Weighted Anderson clusters for a spin-(1, ½, ½, 3/2) Heisenberg strip with four sites, three triangles and two squares per cell

Each cell n ∈ ℤ has spins aₙ, bₙ, cₙ and dₙ of lengths 1, ½, ½ and 3/2 (ħ = 1), and

H = Σₙ [0.25 (aₙ·bₙ + aₙ·dₙ + cₙ·dₙ + dₙ·aₙ₊₁ + dₙ·bₙ₊₁) + aₙ·cₙ + bₙ·cₙ + bₙ·aₙ₊₁].

Bound the ground-state energy per cell, e, by sharing each coupling among its copies in a finite cluster, equally and then optimally.

Gaps come from the printed, rounded bounds.

If the translates of K add up to H, then e is at least K's lowest level. All bounds are verified and rounded outwards. On the consecutive sites a₁, b₁, c₁, d₁, a₂, b₂ (written a₁…b₂), equal shares give

K = (1/8) (a₁·b₁ + a₂·b₂) + a₁·c₁ + (1/4) (a₁·d₁ + c₁·d₁ + d₁·a₂ + d₁·b₂) + b₁·c₁ + b₁·a₂.

The lowest sectors of K begin at −3.0432 for total spin 0 (7 multiplets), −2.795 for 1 (17), −2.289 for 2 (18) and −1.476 for 3 (12). So e ≥ −3.044.

The lowest multiplet has ⟨a₁·b₁⟩ = −0.02 and ⟨a₂·b₂⟩ = 0.36. To first order, moving part of a positive coupling to a copy with a higher mean raises the level. Optimizing and rounding gives

K = −0.2 a₁·b₁ + 0.45 a₂·b₂ + a₁·c₁ + 0.25 a₁·d₁ + b₁·c₁ + b₁·a₂ + 0.25 c₁·d₁ + 0.25 d₁·a₂ + 0.25 d₁·b₂.

The lowest sectors of K begin at −2.98504 for total spin 0, −2.917 for 1, −2.527 for 2 and −1.561 for 3. So e ≥ −2.986.

Matrix-product states of bond dimension χ give e ≤ −2.111 (χ = 2), −2.376 (χ = 4), −2.402 (χ = 8), −2.414 (χ = 16), −2.422 (χ = 32) and −2.425 (χ = 48). For 8 of the 14 clusters tried, picked by their results, the table has the lower bound with equal shares, that level's total spin, and the bound with optimized shares. A gap is the distance to −2.425 as a fraction of |e| ≈ 2.425.

cluster | spins | states | equal shares | total spin | gap | optimized | gap | time
d₁…a₃ | 6 | 576 | −2.686 | 2 | 11% | −2.682 | 11% | 0.05 s
b₁…d₂ | 7 | 768 | −2.938 | 2 | 21% | −2.636 | 8.7% | 0.07 s
a₁…d₂ | 8 | 2304 | −2.836 | 2 | 17% | −2.604 | 7.4% | 0.2 s
b₁…a₃ | 8 | 2304 | −2.817 | 2 | 16% | −2.519 | 3.9% | 0.2 s
c₁…b₃ | 8 | 2304 | −2.968 | 1 | 22% | −2.680 | 11% | 0.2 s
d₁…c₃ | 8 | 2304 | −2.775 | 1 | 14% | −2.614 | 7.8% | 0.2 s
b₁…b₃ | 9 | 4608 | −2.888 | 3/2 | 19% | −2.517 | 3.8% | 0.3 s
b₁…c₃ | 10 | 9216 | −2.797 | 2 | 15% | −2.502 | 3.2% | 0.8 s

So −2.502 ≤ e ≤ −2.425. The lower bound comes from the row b₁…c₃, whose shares are listed below. On b₁…a₃ optimizing gains 0.298. With the rest kept equal, reweighting bₙ·cₙ and bₙ·aₙ₊₁ alone recovers 34% of the unrounded gain; cₙ·dₙ and dₙ·aₙ₊₁ alone, 74% (separate gains need not add up).

On b₁…c₃, the rounded shares below, listed from left to right, prove e ≥ −2.502. At the optimum, some state of the lowest level gives all copies of a term one mean. The means are uncertified.

term | copies' means at equal shares | new shares | common mean at the optimum | trial state
aₙ·bₙ | −0.07, 0.32 | 0.2, 0.05 | 0.211 | 0.177
aₙ·cₙ | −0.80, −0.87 | 0.88, 0.12 | −0.728 | −0.733
aₙ·dₙ | −1.63 | 0.25 | −0.856 | −0.572
bₙ·cₙ | −0.40, −0.05, −0.30 | 0.13, 0.78, 0.09 | −0.292 | −0.276
bₙ·aₙ₊₁ | −0.72, −0.97 | 0.45, 0.55 | −0.761 | −0.760
cₙ·dₙ | −1.03, 0.56 | −0.04, 0.29 | −0.127 | −0.174
dₙ·aₙ₊₁ | −1.38, −0.89 | 0.19, 0.06 | −1.399 | −1.430
dₙ·bₙ₊₁ | −0.07, −1.11 | 0.24, 0.01 | −0.710 | −0.627

With coupling J on aₙ·bₙ, aₙ·dₙ, cₙ·dₙ, dₙ·aₙ₊₁ and dₙ·bₙ₊₁, the cluster a₁…b₂ has these rounded best shares. The upper bounds use χ ≤ 16.

J | equal-share bound | shares of aₙ·bₙ | e ≥ | e ≤
0.125 | −2.546 | −0.1, 0.225 | −2.517 | −2.166
0.375 | −3.555 | −0.25, 0.625 | −3.469 | −2.786
0.5 | −4.076 | −0.1, 0.6 | −3.947 | −3.243
0.75 | −5.183 | 0, 0.75 | −4.956 | −4.274